Bounds on the spin states of an octahedral d⁴ complex

The cluster has seven orbitals and eight electrons, with model parameters in eV:
- ion A: orbitals xz, yz, xy, z² and x²−y² at ε = −4, with z² and x²−y² raised by 1.5; U = 3, J = 0.5
- ligand L: orbitals z² and x²−y² at ε = 0; no interaction
Each atom has Σ εᵢnᵢ + U Σ nᵢ↑nᵢ↓, plus Kanamori's (U − 5J/2)nᵢnⱼ − 2J Sᵢ·Sⱼ + J(c†ᵢ↑c†ᵢ↓cⱼ↓cⱼ↑ + h.c.) for each pair of its orbitals. The hopping −t Σσ (c†ᵢσ cⱼσ + h.c.) has t = 1.02 for A(z²)–L(z²) and A(x²−y²)–L(x²−y²). Ligand orbitals are named after the d orbitals whose symmetry they share.

E(S) is this finite model's lowest energy with total spin S, measured from −5.5 eV, the rounded minimum without hopping. Which spin is lowest, and how much of the Hilbert space does a proof need?

Bounds are rounded outwards (lower ones down, upper ones up, after a tiny safety margin that can shift even round values). Differences and percentages come from the printed numbers.

Write n(s) for an atom with n electrons and spin s. The atomic multiplets used below are
- A: 4(2) at −5.5; 4(1) at −4.637; 4(0) at −3.637; 5(5/2) at −2; 5(3/2) at −0.581, 0.5 and 1.5; 5(1/2) at 0.919; 6(2) at 5 and 6.5; 6(1) at 7; 6(0) at 8
- L: 0 for any filling

Sort the states of spin S into classes by the multiplet on each atom. If a state's parts have lengths xₖ, then ⟨H⟩ ≥ Σ fₖxₖ² − 2Σ τₖₗxₖxₗ, where fₖ is class k's atomic energy and τₖₗ, for l < k, is the norm of the hopping between two classes. So this comparison matrix's lowest eigenvalue bounds E(S) from below. H also conserves the parity of the electron count in each of {A(z²), L(z²)}, {A(x²−y²), L(x²−y²)}, A(xz), A(yz) and A(xy), so each parity sector can have its own matrix, and E(S) is at least the least of their bounds. Numerically a lowest state lies in (even, even, odd, even, odd) for S = 0, (even, even, even, odd, odd) for S = 1 and (odd, even, odd, odd, odd) for S = 2. There the matrix has 11 classes for S = 0, 16 classes for S = 1 and eight classes for S = 2, of which the table lists the main ones.

class | A L | f | τ to earlier rows, S = 0 | τ to earlier rows, S = 1 | τ to earlier rows, S = 2 | x² at the bound, S = 2 | true weight
1 | 4(2) 4(0) | 0 | no such state | no such state | – | 0.877 | 0.883
2 | 4(1) 4(0) | 0.863 | no such state | – | no such state | – | –
3 | 4(0) 4(0) | 1.863 | – | no such state | no such state | – | –
4 | 5(5/2) 3(1/2) | 3.5 | no such state | no such state | 1.12 to 1 | 0.076 | 0.075
5 | 5(3/2) 3(1/2) | 4.919 | no such state | 1.65 to 2 | no such state | – | –
6 | 5(3/2) 3(1/2) | 6 | no such state | no such state | 1.16 to 1 | 0.033 | 0.030
7 | 5(1/2) 3(1/2) | 6.419 | 2.02 to 3 | 1.17 to 2 | no such state | – | –
8 | 5(3/2) 3(1/2) | 7 | no such state | no such state | 0.721 to 1 | 0.010 | 0.009
9 | 6(2) 2(1) | 10.5 | no such state | 1.59 to 5 | no such state | – | –
10 | 6(2) 2(0) | 12 | no such state | no such state | 1.37 to 4, 1.02 to 6, 0.883 to 8 | 0.003 | 0.002
11 | 6(2) 2(1) | 12 | no such state | no such state | 0.645 to 4, 1.01 to 6, 0.625 to 8 | 0.001 | 0.0007
12 | 6(1) 2(0) | 12.5 | no such state | 1.16 to 5, 1.01 to 7 | no such state | – | –
13 | 6(1) 2(1) | 12.5 | 1.74 to 7 | 0.581 to 5, 1.42 to 7 | no such state | – | –
14 | 6(0) 2(0) | 13.5 | 1.42 to 7 | no such state | no such state | – | –
the rest | … | … | … | … | … | 0.0004 | 0.0003

With their entries unrounded, the whole matrices' lowest eigenvalues are at least 1.0191, −0.0061 and −0.6299. Next, keep all states below a cut in f. Alone they give an upper bound. Keeping their coupling to the rest, whose own block is replaced by floors from its comparison matrix, gives a lower bound. For S = 2 the cuts keep 2, 5, 19, 55 and 117 of 140 states. The last row is a verified diagonalization, and the others took 2.6 s in all.

method | E(0) | E(1) | E(2)
classes by charge alone | ≥ 0.782 | ≥ −0.085 | ≥ −0.796
classes by multiplet | ≥ 1.005 | ≥ −0.032 | ≥ −0.631
classes by multiplet and parity | ≥ 1.019 | ≥ −0.007 | ≥ −0.630
cut at 1 eV | ≥ 1.019 | [−0.007, 0.863] | [−0.630, 0.001]
cut at 3 eV | [1.019, 1.863] | [−0.007, 0.863] | [−0.630, 0.001]
cut at 6 eV | [1.019, 1.863] | [−0.007, 0.276] | [−0.630, −0.326]
cut at 10 eV | [1.019, 1.095] | [−0.003, 0.084] | [−0.621, −0.580]
cut at 16 eV | [1.022, 1.025] | [0.008, 0.011] | [−0.614, −0.613]
all states | [1.0229, 1.0230] | [0.0087, 0.0088] | [−0.6140, −0.6139]

For S = 2 the multiplet bound in the sector shown misses the last row's upper end by 0.016 eV, or 2.6% of |E(2)|, which measures the gain from hopping. Making the true state's couplings between classes all negative changes nothing, so the slack comes from its parts not attaining the norms and floors. The ground state is a quintet, as the same diagonalization puts the spins not shown at or above 3.37 eV, and the triplet is 622.6 to 622.8 meV higher. Given its upper bound, the rows down to classes by charge alone already exclude the other spins shown.

With every hopping scaled, the bound by multiplet and parity and a numerical eigenvector give these brackets.

factor | E(0) | E(1) | E(2) | width/|E(2)|
0.25 | [1.80674, 1.80677] | [0.80547, 0.80556] | [−0.04092, −0.04083] | 0.22%
0.5 | [1.64212, 1.64242] | [0.6367, 0.6379] | [−0.1623, −0.1610] | 0.81%
1.5 | [0.076, 0.092] | [−0.990, −0.931] | [−1.359, −1.294] | 5.0%
2 | [−1.104, −1.069] | [−2.233, −2.098] | [−2.299, −2.144] | 7.2%